Temple's inequality by Wick ordering in two dimensions

(a) A particle in two dimensions has H = −∇² + V with V = x⁴ + y⁴/10 + x²y/4 + 4x² + y² (ħ²/2m = 1). E₀ is its lowest energy. Enclose E₀ from the mean and variance of H in a Gaussian.
(b) As in (a), with V = x⁴ + y⁴/5 + x²y/4 + 4x² + y².

Bounds are rounded outwards (lower ones down, upper ones up), and energy variances are rounded up. Gaps and percentages come from the rounded numbers as printed.

(a) The ground state is unchanged by every reversal of coordinates that keeps V; let E₁ be the next such level. With V₀ = 4x² + y²,
  V − V₀ = (x² − y²/8 − 1/8)² + (27/320)(y² − 5/27)² + (1/4)(xy + x/2)² + 3x²/16 − 1/54
V₀'s first such excited state is the one that grows as y times its Gaussian, at 2 + 1 + 2 = 5, so E₁ ≥ 5 − 1/54 > 49/10 = ρ. If E₁ ≥ ρ, then (H − E₀)(H − ρ) ≥ 0, so a state of mean energy η < ρ and variance σ² gives Temple's bounds η − σ²/(ρ − η) ≤ E₀ ≤ η.

If a Gaussian φ² gives x the variance α, the Wick powers :x²: = x² − α, :x³: = x³ − 3αx and :x⁴: = x⁴ − 6αx² + 3α² are orthogonal, with ⟨(:xⁿ:)²⟩ = n!αⁿ. Mixed powers are their products. In them, the constant term of Hφ/φ is η and the rest gives σ².

Take φ = e^(−5x²/4 − y²/2), with variances (1/5, 1/2). Then
  Hφ/φ = x⁴ + y⁴/10 + x²y/4 − 9x²/4 + 7/2
    = :x⁴: + (1/10):y⁴: + (1/4):x²y: − (21/20):x²: + (3/10):y²: + (1/20):y: + 649/200
  σ² = (24/625) + (1/10)²(3/2) + (1/4)²(1/25) + (21/20)²(2/25) + (3/10)²(1/2) + (1/20)²(1/2) ≤ 0.191
with 46% of that from :x²:. So η = 649/200 and E₀ ≥ 649/200 − 0.191/(49/10 − 649/200) > 3.129.

Take φ = e^(−7x²/6 − 7y²/12), with variances (3/14, 3/7). Then
  Hφ/φ = x⁴ + y⁴/10 + x²y/4 − 13x²/9 − 13y²/36 + 7/2
    = :x⁴: + (1/10):y⁴: + (1/4):x²y: − (10/63):x²: − (131/1260):y²: + (3/56):y: + 113/35
  σ² = (243/4802) + (1/10)²(1944/2401) + (1/4)²(27/686) + (10/63)²(9/98) + (131/1260)²(18/49) + (3/56)²(3/7) ≤ 0.0687
with 74% of that from :x⁴:. So η = 113/35 and E₀ ≥ 113/35 − 0.0687/(49/10 − 113/35) > 3.187.

So 3.187 ≤ E₀ ≤ 3.229, a gap of 1.3% of the zero-point energy. Numerically (uncertified) E₀ ≈ 3.2233. On the same scale the lower bounds 3.129 and 3.187 miss it by 2.9% and 1.1%, and the upper bounds 3.245 and 3.229 by 0.67% and 0.18%.

(b) With V₀ = 4x² + 16y²/9,
  V − V₀ = (x² − y²/8 − 1/8)² + (59/320)(y² − 1165/531)² + (1/4)(xy + x/2)² + 3x²/16 − 4316/4779
V₀'s first such excited state is the one that grows as y times its Gaussian, at 2 + 4/3 + 8/3 = 6, so E₁ ≥ 6 − 4316/4779 > 5 = ρ.

Take φ = e^(−5x²/4 − 3y²/4), with variances (1/5, 1/3). Then
  Hφ/φ = x⁴ + y⁴/5 + x²y/4 − 9x²/4 − 5y²/4 + 4
    = :x⁴: + (1/5):y⁴: + (1/4):x²y: − (21/20):x²: − (17/20):y²: + (1/20):y: + 83/25
  σ² = (24/625) + (1/5)²(8/27) + (1/4)²(2/75) + (21/20)²(2/25) + (17/20)²(2/9) + (1/20)²(1/3) ≤ 0.302
with 53% of that from :y²:. So η = 83/25 and E₀ ≥ 83/25 − 0.302/(5 − 83/25) = 13189/4200 > 3.140.

Take φ = e^(−7x²/6 − 7y²/12), with variances (3/14, 3/7). Then
  Hφ/φ = x⁴ + y⁴/5 + x²y/4 − 13x²/9 − 13y²/36 + 7/2
    = :x⁴: + (1/5):y⁴: + (1/4):x²y: − (10/63):x²: + (193/1260):y²: + (3/56):y: + 1609/490
  σ² = (243/4802) + (1/5)²(1944/2401) + (1/4)²(27/686) + (10/63)²(9/98) + (193/1260)²(18/49) + (3/56)²(3/7) ≤ 0.0977
with 52% of that from :x⁴:. So η = 1609/490 and E₀ ≥ 1609/490 − 0.0977/(5 − 1609/490) > 3.226.

So 3.226 ≤ E₀ ≤ 3.284, a gap of 1.8% of the zero-point energy. Numerically (uncertified) E₀ ≈ 3.2764. On the same scale the lower bounds 3.140 and 3.226 miss it by 4.2% and 1.5%, and the upper bounds 3.320 and 3.284 by 1.3% and 0.23%.